Sobolev-type inequalities for a linear-plus-cubic potential on the half-line

(a) A particle on the half-line x > 0, with ψ(0) = 0, has H = −d²/dx² + V with V = x³/4 + x (ħ²/2m = 1). E₀ is its lowest energy. Bound E₀ from below by integrals over the classically allowed region.
(b) As in (a), with V = x³/4 + 2x.

Bounds are rounded outwards (lower ones down, upper ones up), and integrals are rounded up. Gaps and percentages come from the rounded numbers as printed.

(a) Writing ψ = xf(x) makes f a radial function in 3 dimensions, with ∇²f = f″ + 2f′/x and weight x².

On the line, a well −v binds with energy at most κ², where κ^(2p − 1) = Cₚ∫vᵖ, C₁ = 1/2, C₂ = 3/16 and C₃ = 5/36 (Keller's sharp form of Sobolev's inequality). In the variable ln x, H ≥ μ says that the well x²(μ − V) binds with κ ≤ 1/2. V increases, so for μ = V(R) it is enough that Cₚ∫x^(2p − 1)(μ − V)ᵖ dx over (0, R) is at most (1/2)^(2p − 1).

With x = Rs, μ − V = a(1 − s³) + b(1 − s), where a = R³/4 and b = R. Let Iₚ = ∫x^(2p − 1)(μ − V)ᵖ over (0, R).

I₁ = R²(3a/10 + b/6) = 3R⁵/40 + R³/6. At R = 1.45, with each term rounded up, that is at most 0.4808 + 0.5082 = 0.989, within the allowed 1, so E₀ ≥ (1/4)·1.45³ + 1.45 = 70789/32000 > 2.2121.

I₂ = R⁴(9a²/140 + 9ab/140 + b²/60) = 9R¹⁰/2240 + 9R⁸/560 + R⁶/60. At R = 1.45, with each term rounded up, that is at most 0.1651 + 0.3141 + 0.155 = 0.6342, within the allowed 2/3, so E₀ ≥ (1/4)·1.45³ + 1.45 = 70789/32000 > 2.2121.

I₃ = R⁶(a³/60 + 131a²b/5460 + 109ab²/9240 + b³/504) = R¹⁵/3840 + 131R¹³/87360 + 109R¹¹/36960 + R⁹/504. At R = 1.3, with each term rounded up, that is at most 0.0134 + 0.0455 + 0.0529 + 0.0211 = 0.1329, within the allowed 9/40, so E₀ ≥ (1/4)·1.3³ + 1.3 = 7397/4000 > 1.8492.

Upper bound. The mean energy of any trial state is at least E₀. The state f = e^(−a²x²/2) has ⟨xⁿ⁺²⟩/⟨xⁿ⟩ = (n + 3)/(2a²) and ⟨x⟩ = 2/(√π·a), and kinetic energy 3a²/2. So ⟨H⟩ = 3a²/2 + 1/(√π·a³) + 2/(√π·a), which has a minimum near a = 0.985, and a = 1 gives E₀ ≤ 3/2 + 1/√π + 2/√π = 3/2 + 3/√π < 3.1926.

So 2.2121 ≤ E₀ ≤ 3.1926, a gap of 31% of the zero-point energy. Numerically (uncertified) E₀ ≈ 3.19078. On the same scale the lower bounds 2.2121, 2.2121 and 1.8492 miss it by 31%, 31% and 42%, and the upper by 0.057%.

(b) With x = Rs, μ − V = a(1 − s³) + b(1 − s), where a = R³/4 and b = 2R.

I₁ = R²(3a/10 + b/6) = 3R⁵/40 + R³/3. At R = 1.25, with each term rounded up, that is at most 0.2289 + 0.6511 = 0.88, within the allowed 1, so E₀ ≥ (1/4)·1.25³ + 2·1.25 = 765/256 > 2.9882.

I₂ = R⁴(9a²/140 + 9ab/140 + b²/60) = 9R¹⁰/2240 + 9R⁸/280 + R⁶/15. At R = 1.3, with each term rounded up, that is at most 0.0554 + 0.2622 + 0.3218 = 0.6394, within the allowed 2/3, so E₀ ≥ (1/4)·1.3³ + 2·1.3 = 12597/4000 > 3.1492.

I₃ = R⁶(a³/60 + 131a²b/5460 + 109ab²/9240 + b³/504) = R¹⁵/3840 + 131R¹³/43680 + 109R¹¹/9240 + R⁹/63. At R = 1.2, with each term rounded up, that is at most 0.0041 + 0.0321 + 0.0877 + 0.082 = 0.2059, within the allowed 9/40, so E₀ ≥ (1/4)·1.2³ + 2·1.2 = 354/125 = 2.832.

Upper bound. The state f = e^(−a²x²/2) has ⟨xⁿ⁺²⟩/⟨xⁿ⟩ = (n + 3)/(2a²) and ⟨x⟩ = 2/(√π·a), and kinetic energy 3a²/2. So ⟨H⟩ = 3a²/2 + 1/(√π·a³) + 4/(√π·a), which has a minimum near a = 1.07, and a = 11/10 gives E₀ ≤ 363/200 + 1000/(1331√π) + 40/(11√π) < 4.2905.

So 3.1492 ≤ E₀ ≤ 4.2905, a gap of 27% of the zero-point energy. Numerically (uncertified) E₀ ≈ 4.28584. On the same scale the lower bounds 2.9882, 3.1492 and 2.8320 miss it by 30%, 27% and 34%, and the upper by 0.11%.